Eight quantum particles joined as a tree with six leaves: bounds from springs

Eight distinguishable particles of mass 1, except that number 3 has mass 4, move in the three-dimensional continuum at zero total momentum. They are bonded along 12, 13, 24, 25, 26, 27, 28, and H = Σpᵢ²/2mᵢ + Σ_bonds v(r), with ħ = 1. Bound the ground-state energy E for v = −1/√r and v = r.

Bounds are rounded outwards (lower ones down, upper ones up), and the constants in their formulas in the safe direction. Percentages come from the printed numbers.

If the kinetic energy is at least Σap², with each p conjugate to its bond, then E is at least the sum of the lowest levels e(a) of ap² + v. The naive split divides each particle's 1/2m equally among its bonds. Any springs kr²/2 on the bonds give a split that wastes nothing: if their ground state has ⟨r²⟩ = (3/2)D on a bond, then a = kD²/2 and p = Σₗ⟨rₗ·r⟩pₗ/⟨r²⟩ (optimized Hall–Post). In the tables D, a and e are rounded down in turn, and sums count each bond of a row. For k = 1 the normal modes' z = ω² solve (z − 1)⁴(4z³ − 37z² + 64z − 11) = 0, and are 0.1929, 1, 1, 1, 1, 2.028, 7.030, so Σω = ΣD ≈ 8.51.
bonds | naive a | D | a
12 | 1/4 + 1/12 = 1/3 | 1.15557 | 0.66767
13 | 1/4 + 1/8 = 3/8 | 0.99901 | 0.49901
24, 25, 26, 27, 28 | 1/12 + 1/2 = 7/12 | 1.27198 | 0.80896

For v = −1/√r, scaling gives e(a) ≥ −0.438042/a^(1/3). The best springs obey k ∝ 1/D^(5/4), solved by iteration (0.07 s) and rounded.
bond | naive e | e at k = 1 | tuned k | D | a | e
12 | −0.6318 | −0.50119 | 0.68 | 1.39683 | 0.66338 | −0.50226
13 | −0.6075 | −0.55227 | 1 | 1.02434 | 0.52463 | −0.54313
24 (×5) | −0.5243 | −0.47012 | 0.49 | 1.80960 | 0.80228 | −0.47142
Summing over bonds gives E ≥ −3.8608 (naive), −3.40406 (k = 1) and −3.40249 (tuned k). Parabolas α + 0.0377 kr²/2 that touch v lie above it, so envelope theory gives Σα + (3/2)Σω ≤ −4.6668 + 9.6116 × √0.0377, and E ≤ −2.8005. A Gaussian with variances sD has ⟨H⟩ ≤ 2.4029/s − 5.3535/s^(1/4), so E ≤ −3.3035 at s = 2.18. Write it as exp(−ρ²/4s). Any function of this hyperradius ρ sees at most −0.45770∇² − 11.286/√ρ in 21 dimensions, the operator that reproduces those terms, so E ≤ −3.3187. On a tree, a product of two-body ground states has no cross terms, so E ≤ 6 e(1) + e(5/8) ≤ −3.1405, as e(1) ≤ −0.438041.
Thus −3.40249 ≤ E ≤ −3.3187. Relative to the best upper bound, the three splits fall short by 16%, 2.6% and 2.5%, and the envelope misses by 16%. Tuning the springs closes 2% of the gap left at k = 1.

For v = r, scaling gives e(a) ≥ 2.3381 a^(1/3). The best springs obey k ∝ 1/√D, solved by iteration (0.07 s) and rounded.
bond | naive e | e at k = 1 | tuned k | D | a | e
12 | 1.621 | 2.04354 | 0.91 | 1.20891 | 0.66496 | 2.04077
13 | 1.686 | 1.85452 | 1 | 1.00540 | 0.50541 | 1.86242
24 (×5) | 1.953 | 2.17857 | 0.86 | 1.37069 | 0.80788 | 2.17760
Summing over bonds gives E ≥ 13.072 (naive), 14.79091 (k = 1) and 14.79119 (tuned k). Parabolas α + 0.758 kr²/2 that touch v lie above it, so envelope theory gives Σα + (3/2)Σω ≤ 5.220 + 12.000 × √0.758, and E ≤ 15.668. A Gaussian with variances sD has ⟨H⟩ ≤ 2.9999/s + 12.696 √s, so E ≤ 14.834 at s = 0.607. Functions of its hyperradius see at most −0.57141∇² + 2.8037 ρ in 21 dimensions, so E ≤ 14.826. On a tree, a product of two-body ground states has no cross terms, so E ≤ 6 e(1) + e(5/8) ≤ 16.028, as e(1) ≤ 2.33811.
Thus 14.79119 ≤ E ≤ 14.826. Relative to the best upper bound, the three splits fall short by 12%, 0.24% and 0.23%, and the envelope misses by 5.7%. Tuning the springs closes under 1% of the gap left at k = 1.